21 free fermions in a decomino

· A B C D E
F G H I J ·

A to J are unit squares. Spinless fermions fill the lowest 21 levels λₙ of the continuum −∇² in their union, which has hard walls. Bound each level and the total energy. How evenly do they spread?

Bounds are rounded outwards (lower ones down, upper ones up). Gaps and percentages come from the printed bounds.

With area 10, the Li–Yau bound on the sum is 2π×21²/10 ≥ 277.0. Cutting the region into rectangles, and freeing each side that isn't entirely wall, lowers every level. A rectangle's levels are π² times the sum of (half-waves/length)² along x and y:

piece | size | hard on | levels/π²
ABCDGHIJ | 4×2 | bottom, top | 0 + (1/2)² = 1/4; (1/4)² + (1/2)² = 5/16; (1/2)² + (1/2)² = 1/2; (3/4)² + (1/2)² = 13/16; 0 + 1 = 1; (1/4)² + 1 = 17/16; (1/2)² + 1 = 5/4; 1 + (1/2)² = 5/4; (3/4)² + 1 = 25/16; (5/4)² + (1/2)² = 29/16; 1 + 1 = 2; 0 + (3/2)² = 9/4; (1/4)² + (3/2)² = 37/16; (1/2)² + (3/2)² = 5/2; (3/2)² + (1/2)² = 5/2; (5/4)² + 1 = 41/16; (3/4)² + (3/2)² = 45/16; 1 + (3/2)² = 13/4; (3/2)² + 1 = 13/4; too high: (7/4)² + (1/2)² = 53/16
E | 1×1 | right, bottom, top | (1/2)² + 1 = 5/4; (3/2)² + 1 = 13/4; too high: (1/2)² + 2² = 17/4
F | 1×1 | left, bottom, top | (1/2)² + 1 = 5/4; (3/2)² + 1 = 13/4; too high: (1/2)² + 2² = 17/4

Hard partitions raise every level:

piece | size | levels/π²
ABCDGHIJ | 4×2 | (1/4)² + (1/2)² = 5/16; (1/2)² + (1/2)² = 1/2; (3/4)² + (1/2)² = 13/16; (1/4)² + 1 = 17/16; (1/2)² + 1 = 5/4; 1 + (1/2)² = 5/4; (3/4)² + 1 = 25/16; (5/4)² + (1/2)² = 29/16; 1 + 1 = 2; (1/4)² + (3/2)² = 37/16; (1/2)² + (3/2)² = 5/2; (3/2)² + (1/2)² = 5/2; (5/4)² + 1 = 41/16; (3/4)² + (3/2)² = 45/16; 1 + (3/2)² = 13/4; (3/2)² + 1 = 13/4; (7/4)² + (1/2)² = 53/16; (5/4)² + (3/2)² = 61/16; (1/4)² + 2² = 65/16; (7/4)² + 1 = 65/16; too high: (1/2)² + 2² = 17/4
E, F | 1×1 | 1 + 1 = 2; too high: 1 + 2² = 5

Crouzeix–Raviart levels μₙ on triangles of diameter at most h give 1/λₙ ≤ 1/μₙ + (0.1893h)² (Liu). This proves λ₂₇ ≥ 43.1, which lets the Lehmann–Goerisch method turn 26 piecewise polynomial Ritz functions into lower bounds. Level by level, there are four lower bounds and two upper ones:

n | ≥ cut | ≥ enclosing 6×2 box | ≥ Liu | ≥ Lehmann | ≤ Ritz | ≤ partitioned
1 | 2.46 | 2.74 | 3.02 | 3.03122 | 3.03123 | 3.09
2 | 3.08 | 3.56 | 4.68 | 4.70138 | 4.70139 | 4.94
3 | 4.93 | 4.93 | 7.32 | 7.36676 | 7.36678 | 8.02
4 | 8.01 | 6.85 | 10.02 | 10.08721 | 10.08723 | 10.49
5 | 9.86 | 9.32 | 10.81 | 10.87988 | 10.87990 | 12.34
6 | 10.48 | 10.14 | 11.51 | 11.57859 | 11.57861 | 12.34
7 | 12.33 | 10.96 | 13.64 | 13.73993 | 13.73996 | 15.43
8 | 12.33 | 12.33 | 13.99 | 14.06650 | 14.06651 | 17.89
9 | 12.33 | 12.33 | 16.32 | 16.42412 | 16.42415 | 19.74
10 | 12.33 | 14.25 | 18.02 | 18.17022 | 18.17024 | 19.74
11 | 15.42 | 15.90 | 19.60 | 19.73920 | 19.73921 | 19.74
12 | 17.88 | 16.72 | 22.53 | 22.78827 | 22.78831 | 22.83
13 | 19.73 | 19.73 | 22.70 | 22.92858 | 22.92867 | 24.68
14 | 22.20 | 20.01 | 24.20 | 24.47772 | 24.47782 | 24.68
15 | 22.82 | 22.48 | 24.73 | 24.97311 | 24.97327 | 25.30
16 | 24.67 | 23.30 | 26.66 | 26.94543 | 26.94564 | 27.76
17 | 24.67 | 23.30 | 27.65 | 28.00132 | 28.00163 | 32.08
18 | 25.29 | 24.67 | 30.49 | 30.85469 | 30.85535 | 32.08
19 | 27.75 | 24.67 | 31.70 | 32.14897 | 32.14982 | 32.70
20 | 32.07 | 26.59 | 32.53 | 32.97870 | 32.97982 | 37.63
21 | 32.07 | 27.41 | 35.18 | 35.68798 | 35.69073 | 40.10

Below, bracketing sums the cut and partitioned columns, and the finer Liu row and the last row sum theirs. The other rows are separate runs. Rows with a polynomial degree use Lehmann–Goerisch and Ritz, on meshes that are plain or graded towards the re-entrant corners. Liu's totals are compared with the last upper bound.

method | size | total ≥ | total ≤ | gap/upper | time
bracketing | 3 and 3 pieces | 352 | 444 | 21% | –
Liu, h = 0.35 | 448 edges | 355.4 | – | 14% | 90 ms
Liu, h = 0.088 | 7552 edges | 407.3 | – | 1.0% | 1.2 s
degree 2 | 129 functions | no bound, as Ritz value 26 is 45.56 | 434.6 | – | 10 ms
degree 3 | 313 functions | 402 | 414 | 2.9% | 40 ms
degree 3, graded | 517 functions | 405.5 | 412.7 | 1.7% | 60 ms
degree 5, graded | 2081 functions | 411.5697 | 411.5763 | 0.0016% | 0.2 s

A uniform gas would have 2.10 particles per unit area. The trial determinant has these densities, uncertified:

   · 1.99 2.39 2.35 2.36 1.41
1.41 2.36 2.35 2.39 1.99    ·